Bosons with density-assisted hopping on the edge-centred honeycomb lattice at filling 1/2

Each site of the infinite edge-centred honeycomb lattice (A sites at the corners of hexagons and B sites on their edges) holds any number of bosons, n = b†b. An A site (2/5 of all) has 3 neighbours, and a B site has 2 neighbours.
H = −Σ_⟨ij⟩ K_ij + Σ u_i, with K_ij = b_i†b_j + 0.05b_i†(n_i + n_j)b_j + h.c. and u = n(n − 1).
Bound e, the lowest energy per site at mean density ⟨n⟩ = 1/2.

Bounds and percentage ranges are rounded outwards (lower ends down, upper ends up). Gaps and other percentages come from the printed numbers.

Anderson's bound writes H as a sum of overlapping cluster Hamiltonians h, each at least its lowest level. A chemical potential handles the density: replacing u by v = u + 1.8n shifts e by 0.9. Each h conserves N = Σ n, so small N can be diagonalized (levels at or near the minimum are rounded down, to certified floors). For the tail of large N, h is bounded by a sum of one-site floors, since K_ij ≤ κ_i + κ_j with κ = 0.95n + 0.1n².
A bond, from A to B, has h = −K₁₂ + (1/3)v₁ + ½v₂. On |0, 2⟩, |1, 1⟩, |2, 0⟩ it is [2.8, −1.05√2, 0; −1.05√2, 3/2, −1.05√2; 0, −1.05√2, 28/15]. For N = 0…3 the lowest levels are 0, −0.2612, −0.259, 0.03. For whole n the floor is (7/30)n² − (41/60)n ≥ 0.6n − 1.75 on A and 0.4n² − 0.55n ≥ 0.6n − 0.75 on B, so h ≥ 0.6N − 2.5, which is at least −0.1 from N = 4 on. So e ≥ −0.9 + 1.2 × (−0.2612) ≥ −1.214.

For the star of bonds around an A site, let h be u + 2.11n at the centre, plus the mean of 1.5u + 3.165n − 3K over its 3 neighbours. For N = 0…5 the lowest levels are 0, −0.228, −0.2301, −0.022, 0.398, 1.035. For whole n the floor is 0.7n² − 1.74n ≥ 0.75n − 2.18 on the centre and 0.4n² − 0.395n ≥ 0.75n − 0.745 on each of 3 tips, so h ≥ 0.75N − 4.415, which is at least 0.085 from N = 6 on. The stars add up to H with u replaced by u + 2.11n, so e ≥ −1.055 + 0.4 × (−0.2301) ≥ −1.148.

Trial states bound e from above. The best Gutzwiller product of one-site states that was found has probabilities P(0), P(1), … ≈ 0.507, 0.398, 0.087, 0.008, <0.001, … with |⟨b⟩| = 0.76 on A, and 0.618, 0.332, 0.047, 0.003, <0.001, … with |⟨b⟩| = 0.65 on B. From its unrounded amplitudes, on-site energy 0.159 and hopping −1.238 give e ≤ −1.079. Products of clusters of 2 and 1 sites, holding 1/3 of the bonds, give −1.083. Those of 4 and 2 sites, holding 7/12 of the bonds, give −1.087.

In the table, a cluster's bonds first have equal weights within a class, each with its share of its ends. Then each u, n and bond gets its own weight. The chemical potential is optimized for every entry. Sectors up to the listed N (lower for a row's smaller clusters) are certified one by one, on symmetric states, which hold the lowest level by Perron–Frobenius. A double star is a bond and every bond that touches it. A ball of radius 2 has the sites within two steps of one, and their bonds. Gaps from the reweighted bounds to −1.087 are relative to T = 1.23, the size of the hopping energy in the cluster product.
clusters | sites | N ≤ | states in the largest sector | e ≥ (equal) | e ≥ (reweighted) | gap | seconds
bonds | 2 | 24 | 25 | −1.214 | −1.214 | 10% | 0.07
stars | 4, 3 | 8 | 41 | −1.150 | −1.147 | 4.9% | 0.1
double stars | 5 | 10 | 581 | −1.131 | −1.130 | 3.5% | 0.3
balls of radius 2 | 7, 7 | 17 | 17739 | −1.124 | −1.119 | 2.6% | 11

Once averaged over the lattice's symmetries, a state has the same ⟨n⟩, ⟨u⟩ and ⟨K⟩ throughout each class, and reweighting exploits that. The optimum of the equally weighted balls of radius 2 has these uncertified averages (leaving out a cluster whose bonds' best weights are nearly 0, where any missing share lies):
part | averages | its best share of the class's u or K
α: 1 A site of degree 3 | ⟨n⟩ = 0.63, ⟨u⟩ = 0.20 | 0.75
β: 3 B sites of degree 2 | ⟨n⟩ = 0.47, ⟨u⟩ = 0.09 | 0.99
γ: 3 A sites of degree 1 | ⟨n⟩ = 0.66, ⟨u⟩ = 0.16 | 0.24
3 bonds α–β | ⟨K⟩ = 1.09 | 0.69
3 bonds β–γ | ⟨K⟩ = 1.12 | 0.30
After reweighting, ⟨u⟩ = 0.17 on A sites, ⟨u⟩ = 0.08 on B sites and ⟨K⟩ = 1.03 on bonds. Leaving the weights of n, of u or of the bonds unoptimized gives −1.122, −1.122 or −1.123. With all weights free, also making equivalent sites agree on every P(n) up to n = 4 adds nothing visible. Thus −1.119 ≤ e ≤ −1.087, and the Gutzwiller bound is too high by 0.65% to 3.3% of T.

With the hopping scaled by s, using reweighted double stars:
s | e ≥ | Gutzwiller e ≤ | its largest |⟨b⟩|
1/4 | −0.238 | −0.203 | 0.66
1/2 | −0.523 | −0.476 | 0.73
3/4 | −0.823 | −0.773 | 0.75
5/4 | −1.440 | −1.391 | 0.77
As e is concave in s, the true hopping energy at s = 1 is at least (−1.44 + 1.087)/0.25 = −1.412 and at most (−1.087 + 0.238)/0.75 = −1.132.